Contact forces on a line: energy bounds for ABCD with masses 2 : 6 : 1 : 2

Particles on a continuous line, at zero total momentum, have H = Σpᵢ²/2mᵢ − Σgᵢⱼ δ(xᵢ − xⱼ), with ħ = 1, masses m_A = 2, m_B = 6, m_C = 1 and m_D = 2, and couplings g_AB = 4, g_AC = −1, g_AD = 2, g_BC = 1, g_BD = 4 and g_CD = 1. Bound the bottom E of the spectrum of ABCD, and test its stability.

Bounds given as decimals are rounded outwards (lower ones down, upper ones up), and decimal values of ε down. Percentages come from the printed numbers.

Pairs. If the kinetic energy is shared out as Σaᵢⱼpᵢⱼ², with pᵢⱼ conjugate to xᵢ − xⱼ, each attractive pair contributes at least −g²/4a. With μ the reduced mass, the naive a = 1/(6μ) drops the pairs' overall motion, and Hall and Post's a = (mᵢ + mⱼ)/(2μΣm) does not. Their optimized version also mixes spectators' momenta into each pᵢⱼ (particles are numbered alphabetically). Percentages are gaps to the best upper bound, relative to its size.
The attractive pairs AB, AD, BC, BD and CD get a = (1/9, 1/6, 7/36, 1/9, 1/4) and E ≥ −36 − 6 − 9/7 − 36 − 1 = −562/7 (147%), or a = (8/33, 2/11, 49/132, 8/33, 9/44) and E ≥ −33/2 − 11/2 − 33/49 − 33/2 − 11/9 ≥ −40.40 (24%). With p₁₂ = (p₁ − p₂)/2 − (55/206)p₃ − (28/103)p₄, p₁₄ = (p₁ − p₄)/2 − (7/318)p₃, p₂₃ = (p₂ − p₃)/2 + (1699/3494)p₁ + (846/1747)p₄, p₂₄ = (p₂ − p₄)/2 + (28/103)p₁ + (24/103)p₃ and p₃₄ = (p₃ − p₄)/2 − (1643/3590)p₁ − (822/1795)p₂, the shares can be a = (0.27626, 0.17065, 0.28902, 0.27571, 0.28281), rounded down, and E ≥ −36.60 (13%).

Orderings. Cut space into the orderings of the particles, and split each contact's g into shares y and y′ for the two orderings that meet there. In one ordering, give the particles numbers u that step up by y from left to right. Completing the squares |∂ᵢΨ + 2mᵢuᵢΨ|², with Σmu shifted to 0, absorbs those shares and leaves the energy ε = −2[Σmu² − (Σmu)²/Σm], so E ≥ min ε. One choice is y = g/2. Another is Barta's, 2mᵢuᵢ = −∂ᵢ ln ψ for ψ = exp(−Σκᵢⱼ|xᵢ − xⱼ|) with κ = μg, and then ε is ψ's local energy. Mirror images are counted together.
Here κ = 6 (AB), −2/3 (AC), 2 (AD), 6/7 (BC), 6 (BD) and 2/3 (CD).
ordering | ε for y = g/2 | 2mu from ψ | its ε
ABCD | −221/11 | −22/3, −6/7, −10/21, 26/3 | −2041/63
ABDC | −477/11 | −22/3, −6/7, 22/3, 6/7 | −1721/63
ACBD | −157/11 | −22/3, −46/21, 6/7, 26/3 | −2185/63
ACDB | −269/11 | −22/3, −46/21, −10/3, 90/7 | −2041/63
ADBC | −397/11 | −22/3, −14/3, 78/7, 6/7 | −1865/63
ADCB | −141/11 | −22/3, −14/3, −6/7, 90/7 | −2081/63
BACD | −221/11 | −90/7, 14/3, −10/21, 26/3 | −343/9
BADC | −477/11 | −90/7, 14/3, 22/3, 6/7 | −2081/63
BCAD | −37/11 | −90/7, 6/7, 10/3, 26/3 | −2249/63
BDAC | −397/11 | −90/7, 10/3, 26/3, 6/7 | −2249/63
CABD | −397/11 | −6/7, −26/3, 6/7, 26/3 | −2393/63
CBAD | −397/11 | −6/7, −78/7, 10/3, 26/3 | −2033/63
Halving is limited by ABDC, where u = (0, 2, 4, 9/2) and E ≥ −2[305/4 − (49/2)²/11] = −477/11 (33%). Barta's choice is limited by BACD, and gives E ≥ −343/9 (17%).

Best shares. Maximizing min ε, with y + y′ ≥ g at each contact, is a convex problem, whose solution is rounded here. The last column compares its multipliers with the orderings' probabilities in the best one-term trial state, each rounded so that they add up to 1.
ordering | y | ε | probability
ABCD | 1.919, −0.245, 2.349 | −32.56 | 0.026 / 0.023
ABDC | 1.998, 1.991, −1.349 | −32.58 | 0.189 / 0.201
ACBD | 0.565, 1.245, 2.029 | −32.56 | 0.022 / 0.022
ACDB | 0.563, 0.313, 1.971 | −32.57 | 0.014 / 0.014
ADBC | 0.982, 2.009, −0.412 | −32.56 | 0.135 / 0.144
ADCB | 0.865, 0.687, 1.412 | −32.55 | 0.012 / 0.011
BACD | 2.081, −1.472, 2.366 | −32.57 | 0.017 / 0.014
BADC | 2.002, 0.987, −1.366 | −32.56 | 0.123 / 0.123
BCAD | 1.444, 0.472, 1.135 | −32.56 | 0.011 / 0.010
BDAC | 2, 1.013, −1.563 | −32.58 | 0.125 / 0.117
CABD | −1.565, 2.012, 2 | −32.56 | 0.192 / 0.183
CBAD | −0.444, 1.988, 1.018 | −32.57 | 0.134 / 0.138
So E ≥ −32.58, and with six decimals in y, E ≥ −32.562 (0.23%, 0.09 s).

Upper bounds. The state exp(−Σ c × gap between neighbours) is continuous if each rate c depends only on the two groups that the gap separates, and an ordering then has weight Π1/c, as does its mirror image.
Barta's ψ has c = 22/3 (A|BCD), 90/7 (B|ACD), 6/7 (C|ABD), 26/3 (D|ABC), 172/21 (AB|CD), 200/21 (AC|BD) and 12 (AD|BC), and the weighted mean of its ε gives E ≤ −32.32. Rates (7.9, 13, 0.96, 8.3, 8.6, 9, 12) give −32.454, and a sum of six such terms gives −32.488 (1.4 s).

Result. The same method bounds the fragments, whose energies are the break-up thresholds. For the whole cluster, −32.562 ≤ E ≤ −32.488. The thresholds obey E(ABD) ≥ −32.000, E(BCD) ≥ −13.557, E(CD) + E(AB) ≥ −12.334 and E(ABC) ≥ −12.009, and the rest are no lower than the last, so ABCD is stable by at least 0.48.